Bounds on the lowest ²A₂″ and ⁴E″ levels of LiH₅⁵⁺ (centred trigonal bipyramid, R = 1.5 bohr)

Three electrons move in the continuum around fixed nuclei: H(1) and H(2) are the poles of a trigonal bipyramid and H(3), H(4) and H(5) its equator, all at a distance R from Li at its centre, where R = 1.5. In atomic units Ĥ = h₁ + h₂ + h₃ + 1/r₁₂ + 1/r₁₃ + 1/r₂₃, with h = −∇²/2 − 3/r_Li − 1/r_H(1) − 1/r_H(2) − 1/r_H(3) − 1/r_H(4) − 1/r_H(5). Energies omit the nuclear repulsion, 5·3/1.5 + 6·1/2.1213 + 3·1/2.5981 + 1/3 ≈ 14.316. The point group is D3h, with Li at (0, 0, 0), H(1) at (0, 0, 1.50) and H(3) at (1.50, 0, 0) and the others placed by symmetry. In each of the sectors ²A₂″ (transforming like z) and ⁴E″ (transforming like xz), the levels are E₀ ≤ E₁ ≤ …, with each multiplet counted once. Enclose E₀.

Bounds are rounded outwards (lower ones and ρ down, upper ones up). Percentage gaps come from the printed numbers.

The simplest bound unites the centres. With the hydrogen-like g_A = −∇²/2 − 8/r_A, h = (3/8)g_Li + (1/8)g_H(1) + (1/8)g_H(2) + (1/8)g_H(3) + (1/8)g_H(4) + (1/8)g_H(5), so dropping the repulsion and filling each g's shells gives at least −72 for doublets (1s² 2s) and −48 for quartets (1s 2s 2p). The states of h below −1.61 are counted by the eigenvalues above 1 of its Birman–Schwinger kernel. Expanding that in 1710 Sturmians, with a bound on the rest, shows that eigenvalue number 27 is at most 0.975, so there are only 26: 6×a₁′ + 3×a₂″ + 5×e′ + 3×e″ + a₂′. Gaussian orbitals |i⟩ approximate those, and a₂″ + 2×e′ + 3×a₁′ + e″ more, marked °, allow for correlation. Bounds on their residuals prove h ≥ Σ eᵢ|i⟩⟨i| − 1.61(1 − P), where P projects on all 36. These are the main ones used below, with their radius about the centre of charge, their mean inverse distance from each kind of centre (which shows where they sit) and their e:

orbital | √⟨r²⟩ | ⟨1/r_Li⟩ | ⟨1/r_H(1)⟩ | ⟨1/r_H(3)⟩ | e
1a₁′ | 0.576 | 3.00 | 0.67 | 0.67 | −7.838
1a₂″ | 1.37 | 0.92 | 0.87 | 0.55 | −4.328
1e′ | 1.37 | 0.92 | 0.55 | 0.74 | −4.234
2a₁′ | 1.58 | 1.07 | 0.67 | 0.63 | −4.066
3a₁′ | 1.8 | 0.65 | 0.81 | 0.61 | −3.281
2e′ | 1.8 | 0.66 | 0.47 | 0.65 | −2.892
1e″ | 1.9 | 0.61 | 0.56 | 0.51 | −2.752
2a₂″ | 2.4 | 0.66 | 0.59 | 0.42 | −2.455
3a₂″ | 2.4 | 0.48 | 0.60 | 0.44 | −2.086
1a₂′ | 2.6 | 0.44 | 0.37 | 0.46 | −1.877
4a₂″° | 1.9 | 1.17 | 0.91 | 0.50 | −1.366

Without repulsion a configuration has its bare energy, the sum of its e. Bazley's projection restores part of the repulsion: by Cauchy–Schwarz, 1/r₁₂ is at least the operator that is (Q r₁₂ Q)⁻¹ on a set Q of orbital pairs and 0 elsewhere. One use of it is to split Ĥ into pairs, as half the sum of hᵢ + hⱼ + 2/rᵢⱼ. Each term is then above −10.709 (³A₂″) as a triplet and −12.674 (¹A₁′) as a singlet. That gives (3/4)(−10.709 − 12.674) ≥ −17.538 for doublets, which have on average 3/2 pairs of each kind, and (3/2)(−10.709) ≥ −16.064 for quartets, whose three pairs are all triplets. With the three projected repulsions kept together, a state with an electron outside P is only known to lie above the other two electrons' bound plus that electron's −1.61. That is a ceiling on the bounds, at −14.090 − 1.61 = −15.700 for doublets and −11.414 − 1.61 = −13.024 for quartets. With all pairs in Q, the sectors with the lowest bounds are:

sector | lowest configuration | bare | configurations | E₀ ≥
²A₂″ | (1a₁′)² 1a₂″ | −7.838 − 7.838 − 4.328 = −20.004 | 1384 | −16.938
²E′ | (1a₁′)² 1e′ | −7.838 − 7.838 − 4.234 = −19.910 | 2685 | −16.841
²A₁′ | (1a₁′)² 2a₁′ | −7.838 − 7.838 − 4.066 = −19.742 | 1491 | −16.773
²E″ | (1a₁′)² 1e″ | −7.838 − 7.838 − 2.752 = −18.428 | 2496 | −15.774
²A₂′ | (1a₁′)² 1a₂′ | −7.838 − 7.838 − 1.877 = −17.553 | 1195 | ceiling
⁴E″ | 1a₁′ 1a₂″ 1e′ | −7.838 − 4.328 − 4.234 = −16.400 | 1176 | −14.343
⁴A₂″ | 1a₁′ 1a₂″ 2a₁′ | −7.838 − 4.328 − 4.066 = −16.232 | 624 | −14.338
⁴A₂′ | 1a₁′ (1e′)² | −7.838 − 4.234 − 4.234 = −16.306 | 600 | −14.263
⁴E′ | 1a₁′ 1e′ 2a₁′ | −7.838 − 4.234 − 4.066 = −16.138 | 1200 | −14.229
⁴A₁′ | 1a₁′ 2a₁′ 3a₁′ | −7.838 − 4.066 − 3.281 = −15.185 | 608 | −13.461

The next bare energies in ²A₂″ are (1a₁′)² 2a₂″ at −18.131, (1a₁′)² 3a₂″ at −17.762 and (1a₁′)² 4a₂″° at −17.042. The next bare energies in ⁴E″ are 1a₁′ 1a₂″ 2e′ at −15.058, 1a₁′ 1e′ 1e″ at −14.824 and 1a₁′ 2a₁′ 1e″ at −14.656. With Q limited to pairs of the lowest orbitals (55 s in all), the ceiling and the first two levels' bounds are:

orbitals | ²A₂″ ceiling | E₀ ≥ | E₁ ≥ | ⁴E″ ceiling | E₀ ≥ | E₁ ≥
2 | −15.908 | −17.212 | −16.754 | −13.683 | −15.712 | −14.826
4 | −15.899 | −17.204 | −16.745 | −13.515 | −14.658 | −14.477
5 | −15.836 | −17.140 | −16.682 | −13.077 | −14.461 | −14.360
8 | −15.835 | −17.132 | −16.681 | −13.075 | −14.455 | −14.121
13 | −15.826 | −17.087 | −16.303 | −13.046 | −14.394 | −13.430
18 | −15.809 | −17.071 | ceiling | −13.045 | −14.392 | −13.314
26 | −15.808 | −17.067 | ceiling | −13.044 | −14.387 | −13.296
30 | −15.740 | −16.982 | ceiling | −13.028 | −14.356 | −13.279
36 | −15.700 | −16.938 | ceiling | −13.024 | −14.343 | −13.261

For a normalized ψ of K symmetrized correlated Gaussians, λ = ⟨Ĥ⟩ is an upper bound and r = (Ĥ − λ)ψ is the residual. If λ < ρ ≤ E₁, then (Ĥ − E₀)(Ĥ − ρ) ≥ 0, which gives Temple's E₀ ≥ λ − ‖r‖²/(ρ − λ). Even with half its kinetic energy, h is certified to stay above −14.1. So with T the electrons' kinetic energy and any s > 0, Ĥ + c ≥ (T + s)/2 for c = 42.3 + s/2. Dividing the product by Ĥ + c discounts the residual's short wavelengths, and gives the weighted bound E₀ ≥ λ − μ(ρ + c)/(ρ − λ) for a certified μ ≥ 2⟨r|(T + s)⁻¹|r⟩. Both norms are rounded up far enough to cover the rounding of λ.

²A₂″ has ρ = −15.7, s = 10 and c = 47.3:

K | λ | ‖r‖² | μ | Temple's bound | weighted bound | seconds
1 | −15.927 | 40.1 | 1.18 | −192.6 | −180.192 | 0.1
2 | −16.502 | 35.9 | 0.405 | −61.3 | −32.460 | 0.4
4 | −16.648 | 25.3 | 0.170 | −43.4 | −22.315 | 0.9
8 | −16.717 | 14.0 | 0.0710 | −30.5 | −18.924 | 3.2
16 | −16.748 | 12.1 | 0.0264 | −28.3 | −17.545 | 10
32 | −16.759 | 5.73 | 0.00778 | −22.17 | −16.992 | 37
64 | −16.7631 | 3.26 | 0.00223 | −19.83 | −16.8294 | 130

In the last row ρ − λ = 1.0631, so the weighted bound subtracts 0.00223·31.6/1.0631 ≤ 0.0663.

⁴E″ has ρ = −13.261, s = 10 and c = 47.3:

K | λ | ‖r‖² | μ | Temple's bound | weighted bound | seconds
1 | −13.541 | 22.0 | 0.872 | −92.2 | −119.549 | 0.2
2 | −14.043 | 22.6 | 0.337 | −43.0 | −28.712 | 0.4
4 | −14.161 | 16.0 | 0.138 | −32.0 | −19.381 | 1
8 | −14.253 | 9.80 | 0.0624 | −24.14 | −16.395 | 2.5
16 | −14.284 | 7.39 | 0.0285 | −21.51 | −15.233 | 10
32 | −14.297 | 4.42 | 0.00959 | −18.57 | −14.613 | 42
64 | −14.3021 | 2.41 | 0.00307 | −16.62 | −14.4025 | 150

In the last row ρ − λ = 1.0411, so the weighted bound subtracts 0.00307·34.039/1.0411 ≤ 0.1004.

Here are the lower bounds together. In brackets is each one's gap to the best upper bound, relative to the ionization energy (the ion's ground energy, from a separate trial function, less this level's upper bound: −13.944 + 16.763 = 2.819 for ²A₂″) and the mean electron repulsion (1.955 for ⁴E″).

method | ²A₂″ | ⁴E″
united centres | −72 (1959%) | −48 (1724%)
bare | −20.004 (115%) | −16.400 (107%)
pairs | −17.538 (27%) | −16.064 (90%)
Bazley, 36 orbitals | −16.938 (6.2%) | −14.343 (2.1%)
Temple | −19.83 (109%) | −16.62 (119%)
weighted | −16.8294 (2.4%) | −14.4025 (5.1%)
E₀ ∈ | [−16.8294, −16.7631] | [−14.343, −14.3021]

⁴E″ − ²A₂″ is in [2.4201, 2.5273], and the first row whose bound on ⁴E″ proves that order is "bare". Adding at least 14.316 for the centres puts ²A₂″ above −2.514, at least 5.208 above separated ground-state Li⁺ + H + H⁺ + H⁺ + H⁺ + H⁺ (at most −(3 − 5/16)² − 1/2 ≤ −7.722, by a screened 1s² trial function). Adding at least 14.316 for the centres puts ⁴E″ above −0.027, at least 5.473 above separated ground-state Li²⁺ + H + H + H⁺ + H⁺ + H⁺ (−9/2 − 1/2 − 1/2 = −5.5). With only ²E′ ≥ −16.841 from Bazley's projection, this does not prove ²A₂″ to be the lowest doublet. With only ⁴A₂″ ≥ −14.338 from Bazley's projection, this does not prove ⁴E″ to be the lowest quartet. The last trial functions have these means, which are not bounds (Σ runs over the electrons or their pairs, and equivalent centres are averaged):

state | kinetic energy | r₁₂ | Σ1/rᵢⱼ | Σ1/r_Li | Σ1/r_H(1) | Σ1/r_H(3)
²A₂″ | 8.439 | 1.43 | 2.919 | 6.060 | 2.202 | 1.845
⁴E″ | 7.112 | 1.79 | 1.955 | 4.496 | 2.063 | 1.919